From DQG towards DQG+T1+T2, one inequality at a time: the 2-cyanoallyl radical (C₄H₄N), (5e, 5o)

The model geometry is planar C2v, with these bond lengths in Å: C1–C2, C2–C4 1.38; C2–C3 1.43; C3–N 1.14; C1–H1, C4–H3 1.08; C1–H2, C4–H4 1.07. Angles: C2–C3–N 180°, C4–C2–C1 125°, H1–C1–C2 120°, H2–C1–C2 121°. Dihedral: C4–C2–C1–H1 0°. H is the Coulomb Hamiltonian of 5 electrons in the 5 natural orbitals of a ²A₂ CASSCF/cc-pVDZ solution, with 15 inner orbitals (10 a₁, 5 b₂) kept full. This finite model is defined by its integrals in double precision, and its lower bounds say nothing about the continuum.

Orbitals (C2v labels; main atomic weights):
1 (b₁): π(C2–C3, C3–N); C3 2p 46%, N 2p 40%
2 (b₁): π(C1–C2, C2–C4); C1/C4 2p 44%, C2 2p 40%
3 (a₂): nonbonding π; C1/C4 2p 99%
4 (b₁): π*(C1–C2, C2–C4); C1/C4 2p 46%, C2 2p 31%
5 (b₁): π*(C2–C3, C3–N); C3 2p 44%, N 2p 32%

The determinant Φ with occupations |22100⟩ and unpaired spins up lies at −208.1910 hartree. E is H's lowest doublet eigenvalue, in millihartree (mEh) from there, and −E will be called the correlation energy. Starting from the DQG lower bound, how much does each short violated inequality of type T1 or T2 buy?

Energy bounds are rounded outwards (lower ones down, upper ones up). The gaps and percentages that follow come from the printed numbers.

⟨H⟩ is linear in the one- and two-electron density matrices (the moments), so its minimum under conditions that every state obeys is a lower bound, here certified in interval arithmetic. The minimizing moments are called the optimum. With annihilators a, occupations n = a†a and their total N, ⟨B†B⟩ ≥ 0 for any linear combination B of monomials aa (D), a†a† (Q) or a†a (G). For aaa (T1) or a†aa (T2), the three-electron terms cancel in ⟨B†B + BB†⟩ ≥ 0. With S_z = S = 1/2, the sum rules are ⟨X(N↑ − 3)⟩ = ⟨X(N↓ − 2)⟩ = ⟨XS₊⟩ = 0 for X = 1 or a†a.

Full CI (35 ²A₂ functions) gives a state Ψ with the leading weights |22100⟩ 0.893, |21110⟩ 0.052, |20120⟩ 0.016, |11111⟩ 0.0098, |02102⟩ 0.0083, |02111⟩ 0.0058 and occupations 1.947, 1.894, 1.000, 0.111, 0.048. Ψ proves E ≤ −69.1925 and is numerically exact, so a lower bound's gap to that is its own slack. DQG gives E ≥ −70.669, a gap of 2.1% of the correlation energy, and DQG+T1+T2 gives E ≥ −69.1933 (0.0012%, in 0.5 s). Each step below finds a few monomials that expose a violation in the last optimum, imposes the condition on all their combinations (a small block of its matrix), and minimizes again. Progress is given as a share of the way from DQG to DQG+T1+T2. Moments are uncertified, and those of the DQG optimum include the occupations 1.946, 1.891, 1.000, 0.113, 0.050.

Step 1. The optimum violates T2 on orbitals 3 [nonbonding π] and 5 [π*(C2–C3, C3–N)]. For B = a†₅↑a₃↓a₃↑ (braces are anticommutators), {B†, B} = n₃↑n₃↓(1−n₅↑) + (1−n₃↑)(1−n₃↓)n₅↑ = n₅↑ + n₃↑n₃↓ − n₃↑n₅↑ − n₃↓n₅↑ has the rounded mean 0.000 in Ψ, but −0.002 in that optimum. Then E ≥ −70.644, up by 0.025, and 1.7% of the way.

Step 2. The optimum violates T1 on orbitals 1 [π(C2–C3, C3–N)], 4 [π*(C1–C2, C2–C4)] and 5 [π*(C2–C3, C3–N)]. Take B₁ = a₅↓a₄↑a₁↑ and B₂ = a₅↑a₄↑a₁↓.
rounded mean of | Ψ | after step 1
{B₁†, B₁} = n₁↑n₄↑n₅↓ + (1−n₁↑)(1−n₄↑)(1−n₅↓) = 1 − n₁↑ − n₄↑ − n₅↓ + n₁↑n₄↑ + n₁↑n₅↓ + n₄↑n₅↓ | 0.0062 | 0.0017
{B₂†, B₂} = n₁↓n₄↑n₅↑ + (1−n₁↓)(1−n₄↑)(1−n₅↑) | 0.0012 | 0.0005
{B₁†, B₂} = [n₄↑ + (1−n₄↑)]a†₁↑a†₅↓a₅↑a₁↓ = a†₁↑a†₅↓a₅↑a₁↓ | 0.0015 | 0.0025
In the last column the cross term's size exceeds the Cauchy–Schwarz limit √(0.0017×0.0005) = 0.0009. For B = B₁ − B₂, ⟨B†B + BB†⟩ = 0.0017 + 0.0005 − 2×0.0025 = −0.0028, against 0.0044 in Ψ. Then E ≥ −70.591, up by 0.053, and 5.3% of the way.

Step 3. The optimum violates T1 on orbitals 1 [π(C2–C3, C3–N)], 2 [π(C1–C2, C2–C4)] and 5 [π*(C2–C3, C3–N)]. Take B₁ = a₅↓a₂↓a₁↑ and B₂ = a₅↑a₂↓a₁↓.
rounded mean of | Ψ | after step 2
{B₁†, B₁} = n₁↑n₂↓n₅↓ + (1−n₁↑)(1−n₂↓)(1−n₅↓) = 1 − n₁↑ − n₂↓ − n₅↓ + n₁↑n₂↓ + n₁↑n₅↓ + n₂↓n₅↓ | 0.0044 | 0.0023
{B₂†, B₂} = n₁↓n₂↓n₅↑ + (1−n₁↓)(1−n₂↓)(1−n₅↑) | 0.0014 | 0.0001
{B₁†, B₂} = [n₂↓ + (1−n₂↓)]a†₁↑a†₅↓a₅↑a₁↓ = a†₁↑a†₅↓a₅↑a₁↓ | 0.0015 | 0.0023
In the last column the cross term's size exceeds the Cauchy–Schwarz limit √(0.0023×0.0001) = 0.0005. For B = B₁ − B₂, ⟨B†B + BB†⟩ = 0.0023 + 0.0001 − 2×0.0023 = −0.0022, against 0.0028 in Ψ. Then E ≥ −70.536, up by 0.055, and 9.0% of the way.

Step 4. The optimum violates T1 on orbitals 1 [π(C2–C3, C3–N)], 4 [π*(C1–C2, C2–C4)] and 5 [π*(C2–C3, C3–N)]. Take B₁ = a₅↑a₄↓a₁↓ and B₂ = a₅↓a₄↓a₁↑.
rounded mean of | Ψ | after step 3
{B₁†, B₁} = n₁↓n₄↓n₅↑ + (1−n₁↓)(1−n₄↓)(1−n₅↑) = 1 − n₁↓ − n₄↓ − n₅↑ + n₁↓n₄↓ + n₁↓n₅↑ + n₄↓n₅↑ | 0.0081 | 0.0055
{B₂†, B₂} = n₁↑n₄↓n₅↓ + (1−n₁↑)(1−n₄↓)(1−n₅↓) | 0.0012 | −0.0003
{B₁†, B₂} = [n₄↓ + (1−n₄↓)]a†₁↓a†₅↑a₅↓a₁↑ = a†₁↓a†₅↑a₅↓a₁↑ | 0.0015 | 0.0021
The last column's −0.0003 for B₂ is already impossible, and the cross term makes it worse. For B = B₁ − 2B₂, ⟨B†B + BB†⟩ = 0.0055 − 4×0.0003 − 4×0.0021 = −0.0041, against 0.0069 in Ψ. Then E ≥ −70.522, up by 0.014, and 10% of the way.

Step 5. The optimum violates T1 on orbitals 2 [π(C1–C2, C2–C4)], 4 [π*(C1–C2, C2–C4)] and 5 [π*(C2–C3, C3–N)]. Take B₁ = a₅↑a₄↓a₂↑ and B₂ = a₅↑a₄↑a₂↓.
rounded mean of | Ψ | after step 4
{B₁†, B₁} = n₂↑n₄↓n₅↑ + (1−n₂↑)(1−n₄↓)(1−n₅↑) = 1 − n₂↑ − n₄↓ − n₅↑ + n₂↑n₄↓ + n₂↑n₅↑ + n₄↓n₅↑ | 0.0149 | 0.0133
{B₂†, B₂} = n₂↓n₄↑n₅↑ + (1−n₂↓)(1−n₄↑)(1−n₅↑) | 0.0100 | 0.0087
{B₁†, B₂} = [n₅↑ + (1−n₅↑)]a†₂↑a†₄↓a₄↑a₂↓ = a†₂↑a†₄↓a₄↑a₂↓ | 0.0101 | 0.0118
In the last column the cross term's size exceeds the Cauchy–Schwarz limit √(0.0133×0.0087) = 0.0108. For B = B₁ − B₂, ⟨B†B + BB†⟩ = 0.0133 + 0.0087 − 2×0.0118 = −0.0016, against 0.0047 in Ψ. Then E ≥ −70.497, up by 0.025, and 12% of the way.

Step 6. The optimum violates T1 on orbitals 1 [π(C2–C3, C3–N)], 2 [π(C1–C2, C2–C4)] and 5 [π*(C2–C3, C3–N)]. Take B₁ = a₅↑a₂↑a₁↓ and B₂ = a₅↓a₂↑a₁↑.
rounded mean of | Ψ | after step 5
{B₁†, B₁} = n₁↓n₂↑n₅↑ + (1−n₁↓)(1−n₂↑)(1−n₅↑) = 1 − n₁↓ − n₂↑ − n₅↑ + n₁↓n₂↑ + n₁↓n₅↑ + n₂↑n₅↑ | 0.0064 | 0.0036
{B₂†, B₂} = n₁↑n₂↑n₅↓ + (1−n₁↑)(1−n₂↑)(1−n₅↓) | 0.0013 | 0.0002
{B₁†, B₂} = [n₂↑ + (1−n₂↑)]a†₁↓a†₅↑a₅↓a₁↑ = a†₁↓a†₅↑a₅↓a₁↑ | 0.0015 | 0.0021
In the last column the cross term's size exceeds the Cauchy–Schwarz limit √(0.0036×0.0002) = 0.0008. For B = B₁ − 2B₂, ⟨B†B + BB†⟩ = 0.0036 + 4×0.0002 − 4×0.0021 = −0.0040, against 0.0056 in Ψ. Then E ≥ −70.481, up by 0.016, and 13% of the way.

Step 7. The optimum violates T1 on orbitals 1 [π(C2–C3, C3–N)], 2 [π(C1–C2, C2–C4)], 4 [π*(C1–C2, C2–C4)] and 5 [π*(C2–C3, C3–N)]. Take B₁ = a₂↑a₁↓a₁↑, B₂ = a₅↑a₄↓a₂↑ and B₃ = a₅↑a₄↑a₂↓, with {B₁†, B₃} = 0.
rounded mean of | Ψ | after step 6
{B₁†, B₁} = n₁↑n₁↓n₂↑ + (1−n₁↑)(1−n₁↓)(1−n₂↑) = 1 − n₁↑ − n₁↓ − n₂↑ + n₁↑n₁↓ + n₁↑n₂↑ + n₁↓n₂↑ | 0.9395 | 0.9430
{B₂†, B₂} = n₂↑n₄↓n₅↑ + (1−n₂↑)(1−n₄↓)(1−n₅↑) | 0.0149 | 0.0131
{B₃†, B₃} = n₂↓n₄↑n₅↑ + (1−n₂↓)(1−n₄↑)(1−n₅↑) | 0.0100 | 0.0099
{B₁†, B₂} = [n₂↑ + (1−n₂↑)]a†₁↑a†₁↓a₅↑a₄↓ = a†₁↑a†₁↓a₅↑a₄↓ | −0.0519 | −0.0498
{B₂†, B₃} = [n₅↑ + (1−n₅↑)]a†₂↑a†₄↓a₄↑a₂↓ = a†₂↑a†₄↓a₄↑a₂↓ | 0.0101 | 0.0114
For B = B₁ + 12B₂ − 12B₃, the last column gives ⟨B†B + BB†⟩ = 0.9430 + 144×0.0131 + 144×0.0099 − 24×0.0498 − 288×0.0114 = −0.2234, against 0.3707 in Ψ. Then E ≥ −70.413, up by 0.068, and 17% of the way.

Step 8. The optimum violates T2 on orbitals 1 [π(C2–C3, C3–N)] and 3 [nonbonding π]. For B = a†₁↓a₃↓a₃↑, {B†, B} = (1−n₁↓)n₃↑n₃↓ + n₁↓(1−n₃↑)(1−n₃↓) = n₁↓ − n₁↓n₃↑ − n₁↓n₃↓ + n₃↑n₃↓ has the rounded mean 0.0000 in Ψ, but −0.0008 in that optimum. Then E ≥ −70.408, up by 0.005, and 18% of the way.

Some later steps, taken in the same way:
step | type | the block's lowest eigenvalue | E ≥ | of the way | gap over −E
10 | T2 | −0.00041 | −70.398 | 18% | 1.7%
15 | T2 | −0.00067 | −70.331 | 23% | 1.6%
20 | T1 | −0.00076 | −70.235 | 29% | 1.5%
30 | T1 | −0.00066 | −70.160 | 34% | 1.4%
40 | T1 | −0.00040 | −70.084 | 40% | 1.3%

At step 10, withdrawing the block of step 1, 2, 3, 4, 5, 6, 7 or 8 would cost under 0.001, 0.035, 0.071, 0.025, under 0.001, 0.020, 0.078 or under 0.001 mEh. After step 40, the whole matrices still have an eigenvalue of −0.0021 in T1 and −0.0036 in T2.